Exactly solvable pieces for the SU(3) Heisenberg model on a bond-depleted body-centred cubic lattice, J = (1, 1, 2/3, 1/2)

SU(3) spins, each with three colours, sit on an infinite body-centred cubic lattice with 1/6 of its bonds removed. Its 3D cell has six sites (A1, A2, B1 to B4), and A2(1,0,0) is A2 shifted by (1,0,0) cells. Each cell's 20 bonds form four symmetry classes:
class 1, J₁ = 1: A1–A2, A1–A2(1,0,0), A1–A2(0,1,0), A1–A2(1,1,0) (making sheets)
class 2, J₂ = 1: B1–B4(0,1,0), B1–B4(1,1,0), B2–B3, B2–B3(−1,0,0) (making chains)
class 3, J₃ = 2/3: B1–B2(0,0,1), B1–B2(1,0,1), B3–B4(0,0,−1), B3–B4(1,0,−1) (making chains)
class 4, J₄ = 1/2: A1–B1, A1–B1(−1,0,0), A1–B2, A1–B2(1,0,0), A2–B3, A2–B3(−1,0,0), A2–B4, A2–B4(−1,0,0) (making one-dimensional strands)
H = Σ J Pᵢⱼ counts each bond once, and Pᵢⱼ swaps two sites' colours. Bound the ground-state energy per site, e.

Decimal bounds are rounded outwards (lower ones down, upper ones up). Gaps and percentages come from the printed numbers.

Let pₖ be the mean of ⟨P⟩ over class k. The classes have 2/3, 2/3, 2/3 and 4/3 bonds per site, so e = (2/3)p₁ + (2/3)p₂ + (4/9)p₃ + (2/3)p₄. An operator inequality on a small piece, averaged over its symmetry copies, constrains p₁, p₂, p₃ and p₄ in any state. Minimizing e under such constraints gives a lower bound. A piece's sites are numbered as listed. The sum C of all swaps within a set equals Σ (column − row) over the boxes of its Young diagram, which has at most three rows, and subsets' diagrams combine by the Littlewood–Richardson rule. Diagrams are given by row lengths, in the order of the C terms.

Single bonds allow −1 ≤ p₁, p₂, p₃, p₄ ≤ 1, so e ≥ −22/9, with the optimum p = (−1, −1, −1, −1).

Stars.
(a) On the four-arm star {A1, A2, A2(1,0,0), A2(0,1,0), A2(1,1,0)}, P₁₂+P₁₃+P₁₄+P₁₅ = C(1…5) − C(2…5) has minimum −2, at [2,2,1] [2,2] (C = −2, 0) and [3,1,1] [3,1] (C = 0, 2), and next −1, at [4,1] [4] (C = 5, 6). Its four bonds of class 1 give 4p₁ ≥ −2, which the last optimum's −4 violates.
(b) The four-arm star {B1, A1, A1(1,0,0), B4(0,1,0), B4(1,1,0)} has the levels of (a). Its bonds 1–4, 1–5 (class 2) and 1–2, 1–3 (class 4) give 2p₂ + 2p₄ ≥ −2, which the last optimum's −4 violates.
(c) On the six-arm star {B1, A1, A1(1,0,0), B2(0,0,1), B4(0,1,0), B2(1,0,1), B4(1,1,0)}, P₁₂+P₁₃+P₁₄+P₁₅+P₁₆+P₁₇ = C(1…7) − C(2…7) has minimum −2, at [3,3,1] [3,3] (C = 1, 3), [4,2,1] [4,2] (C = 3, 5) and [5,1,1] [5,1] (C = 7, 9), and next −1. Its bonds 1–5, 1–7 (class 2), 1–4, 1–6 (class 3) and 1–2, 1–3 (class 4) give 2p₂ + 2p₃ + 2p₄ ≥ −2, which the last optimum's −6 violates.
By (a), (b) and (c), e = (1/6)(4p₁) + (1/9)(2p₂ + 2p₄) + (2/9)(2p₂ + 2p₃ + 2p₄) ≥ −1/3 − 2/9 − 4/9 = −1, now at p = (−1/2, −1, 0, 0).

Complete multipartite pieces.
(d) On the square {A1, B3, B2, B2(1,0,0)} (opposite corners first), P₁₃+P₁₄+P₂₃+P₂₄ = C(1…4) − C(3,4) − C(1,2) has minimum −2, at [2,1,1] [2] [1,1] (C = −2, 1, −1) and [2,2] [2] [2] (C = 0, 1, 1), up to swapping like groups of sites, and next 0, for example at [2,1,1] [1,1] [1,1] (C = −2, −1, −1). Its bonds 2–3, 2–4 (class 2) and 1–3, 1–4 (class 4) give 2p₂ + 2p₄ ≥ −2, which the last optimum's −2 just meets.
They gain nothing, as p = (−1/2, −1, 0, 0) still satisfies all 12 inequalities kept for these pieces. The others aren't listed here.

Trial states give upper bounds.
A group of n sites, antisymmetrized in n colours, has P = −1 inside. Between groups of n and m sites with s colours in common, ⟨P⟩ = s/(nm).
Colour {A1, A1(0,1,0), A2(0,1,0)} with 1,2,3, {A2, A1(−1,0,0), A2(−1,0,0)} with 1,2,3, {B1, B1(−1,0,0), B4(0,1,0)} with 1,2,3, {B2, B2(−1,0,0), B3(−1,0,0)} with 1,2,3, {B3, B2(1,0,0), B3(1,0,0)} with 1,2,3 and {B4, B4(−1,0,0), B1(−1,−1,0)} with 1,2,3, and repeat by (2,1,0), (2,0,−1) and (1,−1,0). Then p₁ = (4 × (−1) + 8 × 1/3)/12 = −1/9, p₂ = (8 × (−1) + 4 × 1/3)/12 = −5/9, p₃ = 1/3 and p₄ = 1/3, so e ≤ −2/27 < −0.0740.
Random colours have e = 22/27, and the trial state gains 8/9 on that.

Each row keeps the pieces above it, except in the last column. Gaps run from the exact fractions above to the −2/27 of the trial state, relative to that gain.
pieces added | inequalities kept for these pieces (the strongest for each left side) | e ≥ | gap | e ≥ from these and single bonds
single bonds | 8 | −2.4445 | 267% | −2.4445
stars | 22 | −1.0000 | 104% | −1.0000
complete multipartite pieces | 12 | −1.0000 | 104% | −1.2223
The last column also rests on:
  4p₁ ≥ −2, from equal weights on the square {A1, A1(1,0,0), A2(1,0,0), A2(1,1,0)} (opposite corners first)
  2p₃ + 2p₄ ≥ −2, from equal weights on the square {A1, B1(0,0,−1), B2, B2(1,0,0)} (opposite corners first)
  2p₂ + 2p₃ ≥ −2, from equal weights on the square {B1, B1(1,0,0), B2(1,0,1), B4(1,1,0)} (opposite corners first)
  for complete multipartite pieces, e = (2/9)(2p₂ + 2p₄) + (1/6)(4p₁) + (1/9)(2p₃ + 2p₄) + (1/9)(2p₂ + 2p₃) ≥ −4/9 − 1/3 − 2/9 − 2/9 = −11/9
Of the inequalities kept in all rows together, 27 aren't printed above, as no bound in the table needs them.

So −1.0000 ≤ e ≤ −0.0740. The trial state leaves slack 14/9 in (a), 14/9 in (b) and 20/9 in (c). Multiplied by 1/6, 1/9 and 2/9, that is 28%, 19% and 53% of the gap of 25/27. With e ≤ −2/27, single bonds and the lettered inequalities force −0.500 ≤ p₁ ≤ 0.889.

Varying J₄ alone also uses:
  4p₄ ≥ −2, from equal weights on the four-arm star {A1, B1, B2, B1(−1,0,0), B2(1,0,0)}
  2p₂ + 2p₃ ≥ −2, from equal weights on the four-arm star {B1, B2(0,0,1), B4(0,1,0), B2(1,0,1), B4(1,1,0)}
  4p₁ + 4p₄ ≥ −2, from equal weights on the eight-arm star {A1, A2, B1, B2, A2(1,0,0), A2(0,1,0), B1(−1,0,0), B2(1,0,0), A2(1,1,0)}
The bound is then a broken line:
J₄ | optimal p | e ≥
0 to 1 | (−1/2, −1, 0, 0) | −1
1 to 2 | (0, −1/2, 0, −1/2) | −1/3 − (2/3)J₄